A lower bound on the ²D° energy of Ge²⁵⁺, starting from three moments of the distance between electrons

In Ge²⁵⁺, N = 7 electrons move around a fixed nucleus of charge Z = 32. In atomic units their nonrelativistic Hamiltonian is H = Σ h_i + Σ 1/r_ij, with h = −½∇² − Z/r and the second sum over the 21 pairs. We bound E, the lowest energy with total spin S = 1/2, orbital angular momentum L = 2 and odd parity, in the continuum and not just in a basis set. H conserves those and the z components of S and L, so we fix them all. States and levels of H always mean those of this sector. Working is shown rounded, but the final bounds have been verified in interval arithmetic from the exact integrals. Bounds on E are rounded outwards, and the windows between them come from the printed numbers. Some other working uses unrounded values, so its last digits may not match, and a number printed as zero may only be small.

Shells and pairs
The levels of h are −Z²/2n², which is −512 for the K shell (1s) and −128 for the L shell (2s and 2p). Call everything orthogonal to them external, or X. There h ≥ −Z²/18 = −56.9. The lowest occupation of the shells is K²L⁵, with a one-electron energy of −(13/8)Z² = −1664. Its only ²D° term comes from the configuration 1s² 2s² 2p³.

The mean of any function of r₁₂ in a pair state is a combination of the direct and exchange radial integrals F^k and G^k of its k-th Legendre component. For Z = 1 these are:
integral | r₁₂ | 1/r₁₂ | 1/r₁₂²
F⁰(1s,1s) | 35/16 | 5/8 | 2/3
F⁰(1s,2s) | 1007/162 | 17/81 | 0.09007
G⁰(1s,2s) | −896/19683 | 16/729 | 512/10935
F⁰(1s,2p) | 2549/486 | 59/243 | 0.08833
G¹(1s,2p) | −896/2187 | 112/2187 | 256/3645
F⁰(2s,2s) | 2167/256 | 77/512 | 4/105
F⁰(2s,2p) | 2001/256 | 83/512 | 17/420
G¹(2s,2p) | −837/256 | 45/512 | 3/56
F⁰(2p,2p) | 1815/256 | 93/512 | 11/210
F²(2p,2p) | −165/256 | 45/512 | 2/21

They scale as 1/Z, Z and Z². Here are the pair states at Z = 32, with the mean number of pairs that the ²D° term has in each.
pair | number | integrals | ⟨r₁₂⟩ | ⟨1/r₁₂⟩ | ⟨1/r₁₂²⟩
1s² ¹S | 1 | F⁰ | 0.06836 | 20.00 | 682.7
1s2s ¹S | 1 | F⁰ + G⁰ | 0.1928 | 7.418 | 140.2
1s2s ³S | 3 | F⁰ − G⁰ | 0.1957 | 6.014 | 44.28
1s2p ¹P° | 3/2 | F⁰ + (1/3)G¹ | 0.1596 | 8.316 | 114.4
1s2p ³P° | 9/2 | F⁰ − (1/3)G¹ | 0.1682 | 7.223 | 66.48
2s² ¹S | 1 | F⁰ | 0.2645 | 4.812 | 39.01
2s2p ¹P° | 3/2 | F⁰ + (1/3)G¹ | 0.2102 | 6.125 | 59.73
2s2p ³P° | 9/2 | F⁰ − (1/3)G¹ | 0.2783 | 4.250 | 23.16
2p² ¹S | 0 | F⁰ + (2/5)F² | 0.2135 | 6.938 | 92.65
2p² ³P | 3/2 | F⁰ − (1/5)F² | 0.2256 | 5.250 | 34.13
2p² ¹D | 3/2 | F⁰ + (1/25)F² | 0.2208 | 5.925 | 57.54
The pairs 2s² ¹S and 2p² ¹S have the same symmetry. The element between them, −G¹(2s,2p)/√3, is 0.05899 for r₁₂ and −1.624 for 1/r₁₂.

The upper bound
Summed over the pairs, the repulsion is 20.00 + 7.418 + 3·6.014 + (3/2)·8.316 + (9/2)·7.223 + 4.812 + (3/2)·6.125 + (9/2)·4.250 + (3/2)·5.250 + (3/2)·5.925 = 140.3, so the hydrogenic state has the energy −1523.7. With Z − q in place of Z in its orbitals, it has −(13/8)(Z² − q²) + 4.385(Z − q). That is least at q = 1.35, and gives E ≤ −1526.6. Hydrogenic orbitals with the separate charges 31.6 for 1s, 30.2 for 2s and 29.1 for 2p, made orthogonal in order of n, give E ≤ −1528.3.

A first lower bound
Bazley's inequality says that 1/r₁₂ ≥ Π(Π r₁₂ Π)⁻¹Π for any projector Π on pair states. For each pair we may choose Π according to where the other electrons are, since that commutes with everything that acts on the pair. Take Π to project on the KK, KL or LL pair states, whichever makes the number of K electrons 2. The resulting Hamiltonian conserves the occupation of the shells. With two K electrons, each pair within the K and L shells keeps a repulsion of 1/⟨r₁₂⟩. The exception is 2s² ¹S with 2p² ¹S, whose 2 × 2 matrix has to be inverted. That gives them 4.029 and 4.991, with −1.113 between them. All other pairs keep nothing.

In K²L⁵ the repulsion kept is 14.63 + 5.186 + 3·5.111 + (3/2)·6.264 + (9/2)·5.946 + 4.029 + (3/2)·4.757 + (9/2)·3.593 + (3/2)·4.433 + (3/2)·4.530 = 112.1, which gives an energy of −1551.9. In K²L⁴X, the K and L electrons must have spin 0 or 1. Of such terms, 1s² 2s² 2p² with 1s² 2p⁴ ³P keeps the least repulsion, 14.63 + 5.186 + 3·5.111 + 6.264 + 3·5.946 + 4.029 + 4.757 + 3·3.593 + 4.433 = 83.2 in 1s² 2s² 2p², likewise 89.8 in 1s² 2p⁴, and −0.6 between them. The lower eigenvalue of that matrix is 83.2. In the same way, each other occupation that occurs in the sector has a floor under its energy.
occupation | one-electron energy ≥ | lowest term | repulsion kept | floor
K²L⁴X | −1592.9 | 1s² 2s² 2p² with 1s² 2p⁴ ³P | 83.2 | −1509.7
K²L³X² | −1521.8 | 1s² 2s² 2p with 1s² 2p³ ²P° | 58.8 | −1462.9
KL⁵X | −1208.9 | – | 0 | −1208.9
KL⁴X² | −1137.8 | – | 0 | −1137.8
L⁶X | −824.9 | – | 0 | −824.9
L⁵X² | −753.8 | – | 0 | −753.8
Of the remaining occupations that symmetry doesn't rule out, K²L²X³ has the lowest floor, −1411.7.
Every floor is higher, so E ≥ −1552.0.

Spending the spare energy
The other occupations have energy to spare, and we can trade it for more repulsion in the lowest one. Write V = 1/r₁₂, W = Π(Π r₁₂ Π)⁻¹Π and Q = 1 − Π. Bazley's inequality loses Δ = ΠVΠ − W. For any operator Y, expanding (1 − r₁₂Y)†V(1 − r₁₂Y) ≥ 0 gives V ≥ Y + Y† − Y†r₁₂Y. With Y = (1 − τ)W + τVΠ, that is V ≥ ΠVΠ − (1 − τ)²Δ + τ(QVΠ + ΠVQ). The last term takes the pair out of Π, and we remove it by completing a square with any κ > 0:
V ≥ ΠVΠ − (1 − τ)²Δ − τ²σ²/κ − κQ, where σ² = ΠV²Π − (ΠVΠ)².
The best τ is Δκ/(Δκ + σ²), which recovers τΔ. In return, a pair that is outside Π now attracts with strength κ. We use this only where the other electrons' shells are those of K²L⁵ less a pair in Π, with its own κ and τ for KK, KL and LL pairs, and keep Bazley's inequality elsewhere.

For example, 1s2p ³P° has Δ = 7.223 − 1/0.1682 = 1.28 and σ² = 66.48 − 7.223² = 14.3. For small κ a class of pairs recovers about κΔ²/σ². Q can be divided as well. Let a pair with both electrons external pay κ′ in place of κ. If σ′² is the share of σ² that comes from such states, then σ²/κ becomes (σ² − σ′²)/κ + σ′²/κ′. Finding σ′² takes further exact integrals, beyond the three moments. Summed over the pairs:
pairs | Δ | σ² | σ′² | Δ²/σ²
KK | 5.37 | 283 | 196 | 0.10
KL | 13.8 | 242 | 89.5 | 0.78
LL | 9.11 | 113 | 61.0 | 0.73

Each other occupation pays for every pair whose removal leaves the same shells as removing a pair from K²L⁵. Its spare energy, the height of its floor above −1551.9, has to cover both that payment and the gain in the bound.
occupation | spare energy | payment
K²L⁴X | 42.2 | 2κ_KL + 4κ_LL
K²L³X² | 89.0 | κ′_LL
KL⁵X | 343.0 | κ_KK + 5κ_KL
KL⁴X² | 414.1 | κ′_KL
L⁶X | 727.0 | 6κ_KK
L⁵X² | 798.1 | κ′_KK

The occupation with the least to spare for each payment is K²L⁴X. A unit of its spare energy buys at first 0.78/2 = 0.39 from KL pairs or 0.73/4 = 0.18 from LL pairs, if κ′ = κ. It pays nothing for KK pairs, so only the other occupations limit κ_KK. We optimize the prices in several forms, to two digits, and note which occupation has the least left over.
form | κ_KK | κ_KL | κ_LL | κ′_KK | κ′_KL | κ′_LL | least left over | gain
all equal | 5.8 | 5.8 | 5.8 | 5.8 | 5.8 | 5.8 | K²L⁴X | 6.9
only KK pairs | 120 | 0 | 0 | 120 | 0 | 0 | L⁶X | 3.7
only KK and KL pairs | 110 | 16 | 0 | 110 | 16 | 0 | K²L⁴X | 10.2
only KK and LL pairs | 110 | 0 | 8.7 | 110 | 0 | 8.7 | K²L⁴X | 7.4
κ′ = κ in each class | 110 | 12 | 1.9 | 110 | 12 | 1.9 | K²L⁴X | 10.4
all free | 110 | 9.3 | 2.5 | 780 | 400 | 75 | K²L⁴X | 13.4

The proof
KK pairs: σ²/κ is 86.5/110 + 196/780 = 1.04, so take τ = 0.84 ≈ 5.37/(5.37 + 1.04). The loss is 0.16²·5.37 + 0.84²·1.04 = 0.870.
KL pairs: σ²/κ is 152/9.3 + 89.5/400 = 16.6, so take τ = 0.45 ≈ 13.8/(13.8 + 16.6). The loss is 0.55²·13.8 + 0.45²·16.6 = 7.53.
LL pairs: σ²/κ is 52.0/2.5 + 61.0/75 = 21.6, so take τ = 0.30 ≈ 9.11/(9.11 + 21.6). The loss is 0.70²·9.11 + 0.30²·21.6 = 6.41.
So K²L⁵ keeps a repulsion of 140.3 − 14.8 = 125.5, for an energy of −1538.5. After paying, the lowest other floors are −1509.7 − 2·9.3 − 4·2.5 = −1538.3 for K²L⁴X, −1462.9 − 75 = −1537.9 for K²L³X² and −1137.8 − 400 = −1537.8 for KL⁴X².

Result
−1538.5 ≤ E ≤ −1528.3. The window of 10.2 is 7.3% of the hydrogenic state's repulsion, where Bazley's inequality alone left 23.7.